The best shape of cluster for the Hubbard model with exchange on the Shastry–Sutherland lattice at n = 7/8

Spin-½ electrons move on an infinite two-dimensional lattice with sites A, B, C and D in each cell. Each cell's bonds, with the far end's cell offset in brackets, are of two types:
  α (sides): A–B, A–C, B–D, C–D, B–A(1,0), D–C(1,0), C–A(0,1), D–B(0,1), with t = 1, J = −0.4
  β (dimers): A–D, B–C(1,−1), with t = 2, J = −1.6
Each site has five bonds.

  H = Σ_bonds [−t T_ij + J S_i·S_j] + Σ_sites U d_i,

with T_ij = Σ_σ (c†_iσ c_jσ + h.c.), n_i = n_i↑ + n_i↓, d_i = n_i↑ n_i↓ and S_i the spin at i. Here U = 6. There are n = 7/8 electrons per site, or 7/2 per cell, and e is the ground-state energy per site.

Which of these clusters of five sites gives the highest lower bound on e? Sites are named by position, so B10 is site B of cell (1,0).
  (a) B01 D01 C10 D10 B11
  (b) A00 B00 B01 A10 C10
  (c) B01 D01 C10 D10 A11
  (d) B00 C00 D00 B01 C10
  (e) A01 B01 D01 A10 C10
  (f) A01 B01 D01 C10 C11
  (g) A00 B00 C00 D00 A01
  (h) A01 B01 C01 D01 C10
  (i) A00 B00 D00 B01 C10

Bounds are rounded outwards (lower ones down, upper ones up), and a tiny safety margin can shift even round values. Gaps come from the printed numbers.

Averaging a ground state over the lattice's symmetries keeps its energy and gives equivalent terms equal means. All sites are equivalent. So if a cluster operator h has the same total coefficient, for each type of term, as one cell of H − μ Σ n_i, then 4e − 3.5μ = ⟨h⟩, which is at least the lowest level λ of h over all sectors of particle number and Sᶻ. Each bound has its own best μ, and a cluster's means refer to a mixture of the lowest states of h with the right density. A cell has eight α bonds and two β bonds, so with the sites numbered as listed, equal weights are:
cluster | bonds | shape | weight of a bond (α, β) | of a site
(a) | α 12 34 45, β 13 | path | 8/3, 2 | 4/5
(b) | α 12 24 45, β 35 | path | 8/3, 2 | 4/5
(c) | α 12 15 34 35, β 13 | triangle, two dangling sites | 2, 2 | 4/5
(d) | α 13 23 34 35, β 45 | triangle, two dangling sites | 2, 2 | 4/5
(e) | α 12 23 45, β 13 25 | triangle, two dangling sites | 8/3, 1 | 4/5
(f) | α 12 23 35, β 13 24 | triangle, two dangling sites | 8/3, 1 | 4/5
(g) | α 12 13 24 34 35, β 14 | two triangles, one dangling site | 8/5, 2 | 4/5
(h) | α 12 13 24 34, β 14 25 | two triangles, one dangling site | 2, 1 | 4/5
(i) | α 12 23 34 35, β 13 45 | two triangles | 2, 1 | 4/5

Upper bounds come from trial states. Uncorrelated sites, filled at random so as to minimize just the on-site terms, have energy 0. A Hartree–Fock state in a doubled cell (local spins up to 0.09, hardly any net spin) gives e ≤ −1.2527. Separate strips holding 13/15 of the bonds, in matrix-product states of bond dimension 120, give e ≤ −1.3077. A gap is the distance from a lower bound to −1.3077, relative to the energy 1.3077 gained over the uncorrelated sites.

Each bound is at its best μ. N lists the particle numbers in one optimal mixture, with uncertified probabilities.
cluster | equal weights | optimized weights | gap | N | seconds
(a) | −2.7765 | −2.6627 | 104% | 4 (0.625), 5 (0.375) | 0.3
(b) | −2.8204 | −2.6952 | 106% | 4 (0.625), 5 (0.375) | 0.2
(c) | −2.3101 | −2.1152 | 62% | 4 (0.625), 5 (0.375) | 0.2
(d) | −2.4498 | −2.1511 | 64% | 4 (0.67), 5 (0.29), 6 (0.04) | 0.2
(e) | −2.5530 | −2.1952 | 68% | 4 (0.625), 5 (0.375) | 0.3
(f) | −2.3555 | −2.1310 | 63% | 4 (0.625), 5 (0.375) | 0.4
(g) | −2.2592 | −1.8871 | 44% | 4 (0.625), 5 (0.375) | 0.3
(h) | −2.0119 | −1.8560 | 42% | 4 (0.625), 5 (0.375) | 0.2
(i) | −2.2072 | −1.9564 | 50% | 4 (0.625), 5 (0.375) | 0.2

Cluster (h) is best either way. Here a cluster with more bonds always gives the better optimized bound. Reweighting helps (g) most, by 0.3721.

The weights of (b), at μ = 1.76, round to
  h = −0.91 T_12 − 2.6 T_24 − 4.49 T_45 − 4 T_35 − 0.13 S_1·S_2 − 0.91 S_2·S_4 − 2.16 S_4·S_5 − 3.2 S_3·S_5 + 0.53 d_1 + 2.9 d_2 + 3.62 d_3 + 6.39 d_4 + 10.56 d_5 − 0.39 n_1 − 0.65 n_2 − 1.16 n_3 − 1.83 n_4 − 3.01 n_5.
With 0, 1, 2, … electrons the lowest levels are about 0.00, −8.59, −13.88, −15.80, −16.941, −16.940, −16.52, −13.94, −10.28, −2.21, 9.92. The proved minimum gives e ≥ [−16.9409 + 1.76 × 3.5]/4 ≥ −2.6953. A separate certificate, not shown, has less rounded coefficients, and its own minimum over all particle numbers gives −2.6952.

The weights of (g), at μ = 3.72, round to
  h = −3.87(T_12 + T_24)/2 − 3.98(T_13 + T_34)/2 − 0.15 T_35 − 4 T_14 − 1.45(S_1·S_2 + S_2·S_4)/2 − 1.45(S_1·S_3 + S_3·S_4)/2 − 0.3 S_3·S_5 − 3.2 S_1·S_4 + 19.72(d_1 + d_4)/2 + 1.84 d_2 + 2.36 d_3 + 0.08 d_5 − 12.86(n_1 + n_4)/2 − 0.89 n_2 − 1.1 n_3 − 0.03 n_5.
The levels are about 0.00, −11.85, −19.70, −20.50, −20.571, −20.566, −20.51, −20.03, −17.92, −13.19, −5.76. The proved minimum gives e ≥ [−20.5708 + 3.72 × 3.5]/4 = −1.8877. A separate certificate with less rounded coefficients gives −1.8871.

For (h), at μ = 3.67, h is the sum over rows of the coefficient times the average of the operators.
operators | equal share | mean at equal shares (uncertified) | optimized coefficient, rounded
T_ij on α bonds, total −8:
  T_12, T_24 | 1/2 | 0.79 | −4.46
  T_13, T_34 | 1/2 | 1.04 | −3.54
T_ij on β bonds, total −4:
  T_14 | 1/2 | 0.86 | −3.19
  T_25 | 1/2 | 1.46 | −0.81
d_i, total 24:
  d_1, d_4 | 2/5 | 0.11 | 16.07
  d_2 | 1/5 | 0.16 | 5.24
  d_3 | 1/5 | 0.10 | 1.94
  d_5 | 1/5 | 0.12 | 0.75
S_i·S_j on α bonds, total −3.2:
  S_1·S_2, S_2·S_4 | 1/2 | −0.07 | −2.19
  S_1·S_3, S_3·S_4 | 1/2 | −0.15 | −1.01
S_i·S_j on β bonds, total −3.2:
  S_1·S_4 | 1/2 | −0.06 | −2.25
  S_2·S_5 | 1/2 | −0.33 | −0.95
n_i, total −14.68:
  n_1, n_4 | 2/5 | 0.81 | −10.58
  n_2 | 1/5 | 0.94 | −2.42
  n_3 | 1/5 | 0.86 | −1.18
  n_5 | 1/5 | 0.95 | −0.5
The levels are about 0.00, −10.41, −17.96, −19.59, −20.268, −20.272, −20.18, −19.43, −16.90, −11.30, −5.36. The proved minimum gives e ≥ [−20.2719 + 3.67 × 3.5]/4 ≥ −1.8568. A separate certificate with less rounded coefficients gives −1.8560. Equal weights let ⟨T_25⟩ exceed ⟨T_14⟩ by 0.60, and the optimum brings both to about 1.21.

The gap 0.5483 of (h) splits among the terms of H by the difference of their uncertified means:
term | coefficient per site | mean in the bound | in the best trial state | part of the gap
T_ij on α bonds | −2 | 0.8116 | 0.4756 | 0.6720
T_ij on β bonds | −1 | 1.2134 | 1.2962 | −0.0828
d_i | 6 | 0.1262 | 0.1158 | −0.0624
S_i·S_j on α bonds | −0.8 | −0.0757 | −0.0426 | −0.0265
S_i·S_j on β bonds | −0.8 | −0.2034 | −0.2633 | 0.0479
These approximate parts add up to 0.5482.

Two shapes can share H, each adding its own λ. Pairing (h) with (a), (b), (c), (d), (e), (f), (g) or (i) gains nothing at this precision.

Result: −1.8560 ≤ e ≤ −1.3077, a gap of 42%. The lower bound comes from the separate certificate for cluster (h). The best mean-field energy found, −1.2527, is too high by 0.0550 to 0.6033.

With U and J tripled, the optimized bounds become (a) −1.6501, (b) −1.6501, (c) −1.3690, (d) −1.3769, (e) −1.3968, (f) −1.3704, (g) −1.3606, (h) −1.3607 and (i) −1.3357, so now (i) is best.